Density-matrix conditions for an eight-site piece of the triangular lattice in the attractive Hubbard model

The sites, with one orbital each, lie on a triangular grid:

 1   2   3   4
       5   6   7
             8

The 12 nearest-neighbour bonds are 1–2–3–4, 5–6–7–8, 2–5, 3–5, 3–6, 4–6, 4–7 and 6–8. The Hamiltonian is H = −t Σ hᵢⱼ + U Σ nᵢ↑nᵢ↓, where hᵢⱼ = Σσ (c†ᵢσ cⱼσ + h.c.) hops along a bond. Here t = 1 and U = −4, so energies are in units of t.

We bound E₀, the lowest energy of this finite lattice model with six electrons and any spin, by minimizing ⟨H⟩ under conditions that every two-electron density matrix obeys. The dual solutions are verified in interval arithmetic.

Bounds are rounded outwards (lower ones down, upper ones up). Gaps, gains and their percentages come from the printed numbers.

The one-electron levels are −3.412, −1.754, −0.483, −0.099, 1 (twice), 1.794 and 1.954, so six free electrons close a shell below a gap of 0.384. The best determinant found gives E₀ ≤ −16.934 and a Lanczos vector of spin 0 over 3136 determinants gives E₀ ≤ −18.008, a correlation energy of 1.074.

Averaged over spin rotations, the one- and two-electron density matrices have 1108 distinct entries, which fix ⟨H⟩ and are tied by ⟨Σnᵢ⟩ = 6 and ⟨c†c(Σnᵢ − 6)⟩ = 0. Condition D asks for ⟨A†A⟩ ≥ 0 for every combination A of products cc, which gives blocks of 36 singlet and 28 triplet pairs. Alone, it lets all 15 electron pairs take the ground state of two electrons with the one-body terms divided by 5. That energy is at least −4.1663 for a singlet and −1.0333 for a triplet, so E₀ ≥ 15×(−4.1663) = −62.4945. This puts 2.99 electrons in one orbital.

Q does the same for c†c†, and G for c†c less a constant, with 64 charge and 64 spin operators. T1 and T2 ask for ⟨A†A + AA†⟩ ≥ 0 with A made of ccc or of c†cc, in which three-electron terms cancel. Here their terms lie on at most two sites or on one of the 19 connected triples.

conditions | largest block | seconds | E₀ ≥ | gap/correlation energy
DQ | 36 | 0.6 | −61.630 | 4062%
DG | 64 | 1.3 | −18.337 | 31%
DQG | 64 | 1.5 | −18.293 | 27%
DQG + T1 | 94 | 1.7 | −18.259 | 23%
DQG + T2 terms within a bond | 80 | 1.5 | −18.293 | 27%
DQG + T2 terms on any two sites | 176 | 2.9 | −18.175 | 16%
DQG + T1 + T2 | 290 | 12 | −18.097 | 8.3%

The optima found violate the missing conditions by these lowest eigenvalues, for A with a unit vector of coefficients over distinct products of spin orbitals.

optimum | Q (singlet, triplet) | G (charge, spin) | T1 (spin ½, 3/2) | T2 (spin ½, 3/2)
D | −1.1, −1.1 | −3.7, −6.0 | −1.4, −1.4 | −6.0, −6.0
DQ | imposed | −1.9, −2.1 | −0.38, −0.25 | −2.1, −2.1
DG | −0.043, ≥ 0 | imposed | −0.041, −0.0068 | −0.053, −0.025
DQG | imposed | imposed | −0.019, −0.0058 | −0.035, −0.024
DQG + T1 | imposed | imposed | imposed | −0.026, −0.019

A most violated T2 operator at the DQG optimum has 3%, 62% and 35% of its weight on one, two and three sites. Of the 0.196 that T1 and T2 gain together, T1 alone brings 17% and T2 within bonds 0%. Taking one block out of DQG lowers its unrounded bound by 42.882 for G's spin block, 0.052 for G's charge block, 0.046 for D's singlets, 0.044 for Q's singlets and 0.006 for D's triplets, and by under 0.001 for Q's triplets. Some of the uncertified optimal moments compare with the trial state's as follows.

moment | DQ | DQG | all five | trial state
⟨n₁⟩ | 0.856 | 1.038 | 1.153 | 1.318
⟨n₂⟩ | 0.693 | 0.856 | 0.835 | 0.793
⟨n₃⟩ | 0.715 | 0.742 | 0.761 | 0.780
⟨n₄⟩ | 0.775 | 0.583 | 0.512 | 0.417
⟨n₅⟩ | 0.739 | 0.624 | 0.615 | 0.613
⟨n₁↑n₁↓⟩ | 2.129 | 0.461 | 0.512 | 0.593
⟨n₂↑n₂↓⟩ | 1.707 | 0.318 | 0.296 | 0.274
⟨n₃↑n₃↓⟩ | 1.749 | 0.251 | 0.247 | 0.251
⟨n₄↑n₄↓⟩ | 1.908 | 0.205 | 0.164 | 0.116
⟨n₅↑n₅↓⟩ | 1.818 | 0.213 | 0.199 | 0.193
⟨h₁₂⟩ | 0.203 | 1.030 | 1.084 | 1.120
⟨h₂₃⟩ | 0.192 | 0.736 | 0.733 | 0.719
⟨h₂₅⟩ | 0.197 | 0.827 | 0.800 | 0.764
⟨h₃₄⟩ | 0.223 | 0.633 | 0.619 | 0.570
⟨h₃₅⟩ | 0.218 | 0.979 | 1.027 | 1.088
⟨S₁·S₂⟩ | −0.013 | −0.063 | −0.072 | −0.078
⟨S₂·S₃⟩ | −0.012 | −0.036 | −0.041 | −0.042
⟨S₂·S₅⟩ | −0.012 | −0.044 | −0.046 | −0.046
⟨S₃·S₄⟩ | −0.015 | −0.030 | −0.031 | −0.029
natural occupation 2 | 0.919 | 1.782 | 1.783 | 1.794
natural occupation 3 | 0.893 | 1.306 | 1.414 | 1.547
natural occupation 4 | 0.805 | 0.511 | 0.432 | 0.331
natural occupation 5 | 0.626 | 0.195 | 0.190 | 0.179

As U varies, the first three rungs give these lower bounds.

U | best determinant | trial spin | E₀ ≤ | DQ | DG | DQG | last gap/correlation energy
−4 | −16.934 | 0 | −18.008 | −61.630 | −18.337 | −18.293 | 27%
1 | −10.129 | 0 | −10.254 | −10.487 | −10.284 | −10.278 | 19%
2 | −9.140 | 0 | −9.456 | −10.077 | −9.585 | −9.566 | 35%
4 | −7.526 | 0 | −8.355 | −9.685 | −8.765 | −8.719 | 44%
8 | −5.597 | 0 | −7.175 | −9.379 | −8.019 | −7.922 | 47%
16 | −4.319 | 0 | −6.235 | −9.174 | −7.520 | −7.359 | 59%